Bounds on the magnetization of the Hubbard model on a chain with four-rings and four sites per cell at n = 1

Spin-½ electrons move on an infinite one-dimensional lattice with sites A, B, C and D in each cell. Each cell's bonds, with the far end's cell offset in brackets, are of four types:
  α: A–C
  β: A–D, B–C
  γ: B–D
  δ: B–B(1), D–D(1)
Coordination numbers are 2 for A and C, and 4 for B and D.

  H = −Σ_bonds t T_ij + Σ_sites (U/2) q_i²,

with T_ij = Σ_σ (c†_iσ c_jσ + h.c.) and q_i = n_i − 1. Here t = 1 and U = 16. There is n = 1 electron per site. Let m be twice the total Sᶻ per site, and e(m) the lowest energy per site at that m. How large can m be in a ground state, with and without a field term −b m?

Bounds are rounded outwards (lower ones down, upper ones up), the lines' intercepts down and trial values Φ up. Percentages come from the printed numbers, and the percentage of saturation is rounded up.

Lower bounds come from Anderson's argument. In a symmetry-averaged state equivalent terms have equal means, so one cell of H − 2bSᶻ has the same mean as any cluster operator h with the same total coefficient for each type of term. That mean is at least the lowest level of h over all particle numbers, or the sum of these if several clusters share h. The equivalent sites are A ~ C and B ~ D. The coefficients are optimized on the sites A0 B0 C0 D0 (I) and B0 D0 B1 D1 (II), and then on B0 D0 A1 B1 C1 D1 B2 D2, there with T_ij and S_i·S_j allowed on further pairs (S_i the spin at i), in 10 s a point. Sites are named by position, so B1 is site B of cell 1. Upper bounds are from matrix-product states of bond dimension up to 56. The gap between the two is given relative to the energy 0.2264 that the lowest trial state gains over uncorrelated sites, filled at random so as to minimize just the on-site terms. These have energy 0.

At m = 1/4, with sites numbered from 1 as listed, the coefficients on four sites, at b = 0.32, round to
  h on I = −T_13 − 2(T_14 + T_23)/2 − 0.02 T_24 + 16(q_1² + q_3²)/2 + 0.29(q_2² + q_4²)/2 − 1.28(Sᶻ_1 + Sᶻ_3)/2 − 0.65(Sᶻ_2 + Sᶻ_4)/2.
  h on II = −0.98(T_12 + T_34)/2 − 2(T_13 + T_24)/2 + 15.71(q_1² + q_2² + q_3² + q_4²)/4 − 0.63(Sᶻ_1 + Sᶻ_2 + Sᶻ_3 + Sᶻ_4)/4.
With 0, 1, 2, … electrons the lowest levels are about 16.29, 6.86, −0.60, −0.92, −1.091, −0.92, −0.60, 6.86, 16.29 on I; 15.71, 10.21, 5.46, 1.97, −1.012, 1.97, 5.46, 10.21, 15.71 on II. The proved minima give e ≥ [−1.0908 − 1.0120 + 0.32]/4 = −0.4457.

At m = 5/6, the coefficients on four sites, at b = 0.75, round to
  h on I = −T_13 − 2(T_14 + T_23)/2 + 0.02 T_24 + 16(q_1² + q_3²)/2 − 0.04(q_2² + q_4²)/2 − 3(Sᶻ_1 + Sᶻ_3)/2 − 0.56(Sᶻ_2 + Sᶻ_4)/2.
  h on II = −1.02(T_12 + T_34)/2 − 2(T_13 + T_24)/2 + 16.04(q_1² + q_2² + q_3² + q_4²)/4 − 2.44(Sᶻ_1 + Sᶻ_2 + Sᶻ_3 + Sᶻ_4)/4.
The levels are about 15.96, 6.11, −1.772, −1.783, −1.781, −1.783, −1.772, 6.11, 15.96 on I; 16.04, 10.21, 5.41, 1.58, −1.222, 1.58, 5.41, 10.21, 16.04 on II. The proved minima give e ≥ [−1.7826 − 1.2218 + 0.75 × 10/3]/4 = −0.1261. A separate certificate, not shown, has less rounded coefficients, and its own minima over all particle numbers give −0.1253.

The table's other lower bounds, including all those on 8 sites, come from separate certificates that are not shown. Unless stated otherwise, what follows uses the better lower bound in each row. Full polarization is m = 1. Each certificate holds at every m, as a line of slope b below e(m).
m | lower bound, 4 sites | lower bound, 8 sites | upper bound | gap | the better bound's line
0 | −0.5022 | −0.2471 | −0.2264 | 9.1% | −0.2471
1/4 | −0.4457 | −0.2267 | −0.2051 | 9.5% | −0.258 + 0.125m
1/2 | −0.3306 | −0.1856 | −0.1672 | 8.1% | −0.2891 + 0.207m
2/3 | −0.2392 | −0.1434 | −0.1272 | 7.2% | −0.3688 + 0.338m
3/4 | −0.1879 | −0.1141 | −0.1020 | 5.3% | −0.3871 + 0.364m
5/6 | −0.1253 | −0.0820 | −0.0721 | 4.4% | −0.4912 + 0.491m
The fully polarized state is a single product state, with e(1) = 0 exactly.

Without a field, no line may lie above a trial energy at the ground state's m. Here the state with m = 0 reaches −0.2264, so m ≤ (−0.2264 + 0.2580)/0.125 ≤ 0.26. That is 26% of saturation at most. The lattice is bipartite with equal sublattices and half filled, so by Lieb's theorem finite periodic samples of even length have singlet ground states. By convexity and spin reversal e(0) is the minimum, so full polarization costs at least 0.0000 + 0.2264 = 0.2264 and at most 0.0000 + 0.2471 = 0.2471 per site. To beat the state with m = 5/6, saturation needs b ≥ (0.0000 + 0.0721)/(1/6) ≥ 0.432.

In a field, m minimizes e − bm. A line a + sm and a trial value Φ of e − bm then require a + (s − b)m ≤ Φ.
  At b = 0.1 the state with m = 1/4 reaches −0.2301, so m ≤ (−0.2301 + 0.2891)/(0.207 − 0.1) ≤ 0.56.
  At b = 0.2 the state with m = 1/2 reaches −0.2672, so m ≥ (−0.2672 + 0.2580)/(0.125 − 0.2) ≥ 0.12 and m ≤ (−0.2672 + 0.3871)/(0.364 − 0.2) ≤ 0.74.
  At b = 0.3 the state with m = 2/3 reaches −0.3272, so m ≥ (−0.3272 + 0.2891)/(0.207 − 0.3) ≥ 0.40 and m ≤ (−0.3272 + 0.4912)/(0.491 − 0.3) ≤ 0.86.
  At b = 0.4 the state with m = 5/6 reaches −0.4054, so m ≥ (−0.4054 + 0.2891)/(0.207 − 0.4) ≥ 0.60 and m ≤ (−0.4054 + 0.4912)/(0.491 − 0.4) ≤ 0.95.

Convexity also brackets the field that holds a given m between chords (lower limits under 0.01 are left out):
  m = 1/4: b ≤ (−0.1672 + 0.2267)/0.25 ≤ 0.24
  m = 1/2: b ≥ (−0.1856 + 0.2264)/0.5 ≥ 0.08 and b ≤ (−0.1020 + 0.1856)/0.25 ≤ 0.34
  m = 2/3: b ≥ (−0.1434 + 0.2051)/(5/12) ≥ 0.14 and b ≤ (−0.0721 + 0.1434)/(1/6) ≤ 0.43
  m = 3/4: b ≥ (−0.1141 + 0.1672)/0.25 ≥ 0.21 and b ≤ (0.0000 + 0.1141)/0.25 ≤ 0.46
  m = 5/6: b ≥ (−0.0820 + 0.1272)/(1/6) ≥ 0.27 and b ≤ (0.0000 + 0.0820)/(1/6) ≤ 0.50